Temple's bound by hand for the lowest S level of charges −1, −1, +2 with masses 3, 1, 27

Particles 1, 2 and 3 have charges −1, −1, +2 and masses 3, 1, 27, and move in continuous space. With ħ = 1,
H = p₁²/6 + p₂²/2 + p₃²/54 − 2/r₁ − 2/r₂ + 1/r₁₂,
where r₁ and r₂ are measured from particle 3 and p₃ = −p₁ − p₂.
The S sector has L = 0 and even parity. Its continuum starts at E∞ = −5.4, the 1s energy of the pair (1, 3), whose reduced mass is 2.7. Enclose its lowest level E₁ with a single exponential, relative to the binding energy B = E∞ − E₁.

Bounds are rounded outwards (lower ones down, upper ones up). Gaps and the final percentages come from the printed numbers.

Removing the recoil. Particle 3's kinetic energy and a share of particle 1's attraction form a hydrogenic problem, so p₃²/54 − 0.2/r₁ ≥ −27 × 0.2²/2. That leaves an atom with a fixed centre:
H ≥ H′ = p₁²/6 + p₂²/2 − 1.8/r₁ − 2/r₂ + 1/r₁₂ − 0.54

The next level. Removing the positive term 1/r₁₂ lowers the first levels to −7.4 (1s1s), −5.9 (1s2s), −5.622222… (1s3s) and −5.525 (1s4s). On 1s1s, 1s2s and 1s3s, r₁₂ has the matrix D ≈ [0.8117, −0.2673, −0.1156; −0.2673, 3.016, −0.9211; −0.1156, −0.9211, 6.757], and by Cauchy–Schwarz 1/r₁₂ is at least the operator that is D⁻¹ on them and 0 elsewhere (Bazley's projection). Adding D⁻¹ to their energies gives [−6.121232, 0.125229, 0.038948; 0.125229, −5.541768, 0.050976; 0.038948, 0.050976, −5.466612], with eigenvalues −6.1483, −5.5537 and −5.4277. 1s4s and the higher states stay put, so, rounding down, E₂ ≥ −5.554. With no level in between, (H − E₁)(H + 5.554) ≥ 0, which is Temple's E₁ ≥ ⟨H⟩ − σ²/(−5.554 − ⟨H⟩) for a state with ⟨H⟩ < −5.554 and variance σ².

An uncorrelated function. Take φ = exp(−5.4r₁ − 0.3r₂), with θᵢ the angle at particle i:
Hφ/φ = −817/150 − 76/(45r₂) + 1/r₁₂ − 0.06 cos θ₃.
Here ⟨1/r₂⟩ = 0.3, ⟨1/r₁₂⟩ = 10233/34295 and ⟨cos θ₃⟩ = 0, so ⟨H⟩ ≈ −5.446667 − 0.506667 + 0.298382 = −5.654952, which rounds up to −5.65495. Also ⟨1/r₁₂²⟩ ≈ 0.17519, ⟨1/r₂²⟩ = 0.18, ⟨1/(r₂r₁₂)⟩ = 2997/18050, ⟨cos² θ₃⟩ = 1/3 and ⟨cos θ₃/r₁₂⟩ = 486/34295. The covariances of 1/r₂, 1/r₁₂ and cos θ₃ are
[0.090000, 0.076524, 0; 0.076524, 0.086158, 0.014171; 0, 0.014171, 0.33333].
Weighted by the coefficients in Hφ/φ, the diagonal gives 0.25671 + 0.08616 + 0.00120 and the cross terms −0.26018, so σ² ≈ 0.08389. Subtracting 0.08389/0.10095 gives −6.486 ≤ E₁ ≤ −5.65495.

For scale, a separate calculation with 126 Hylleraas terms gives −5.94620 ≤ E₁ ≤ −5.94594, whose upper end gives B ≈ 0.546. These are several choices of exp(−αr₁ − βr₂ + γr₁₂), some tuned on a coarse grid:
choice | α, β, γ | E₁ ≤ | σ² | E₁ ≥ | gap/B
hydrogenic | 5.4, 27/14, 0 | −5.6319 | 2.09 | −32.5 | 49
tuned for ⟨H⟩ at γ = 0 | 5.4, 1.1, 0 | −5.9302 | 0.592 | −7.504 | 2.9
tuned for Temple at γ = 0 | 5.4, 0.3, 0 | −5.65495 | 0.08389 | −6.486 | 1.5
tuned for ⟨H⟩ | 5.4, 1.2, 0.1 | −5.9339 | 0.4474 | −7.112 | 2.2
tuned for Temple | 5.4, 0.3, 0 | −5.65495 | 0.08389 | −6.486 | 1.5
exact cusps | 5.4, 27/14, 0.75 | −5.8405 | 0.896 | −8.97 | 5.7

One more term, ψ = (1 + t f) exp(−5.4r₁ − 0.3r₂), with t chosen for the lower bound:
f | t | E₁ ≤ | σ² | E₁ ≥ | gap/B
r₁₂² | −0.002 | −5.6688 | 0.0920 | −6.471 | 1.5
The table leaves out f = r₁₂, r₁r₂ cos θ₃, (r₁ − r₂)², r₁r₂, r₁, r₂, r₂² and (r₁₂ − r₂), each of which removes under 3% of the lower bound's error. For f = r₁₂², in Lehmann's form, E₁ ≥ −5.554 + ‖(H + 5.554)ψ‖²/⟨ψ|H + 5.554|ψ⟩ ≈ −5.554 − (0.094081 + 1.2849t + 204.19t²)/(0.10095 − 0.31610t − 201.50t²), which at t = −0.002 is at least −6.471.

Measured from −5.94594, that function's upper bound is 51% of B higher and its lower bound 96% lower, against 270% without repulsion. Bazley's small matrix itself gives E₁ ≥ −6.149, which is 37% lower, and so beats every Temple bound from these one- and two-term functions.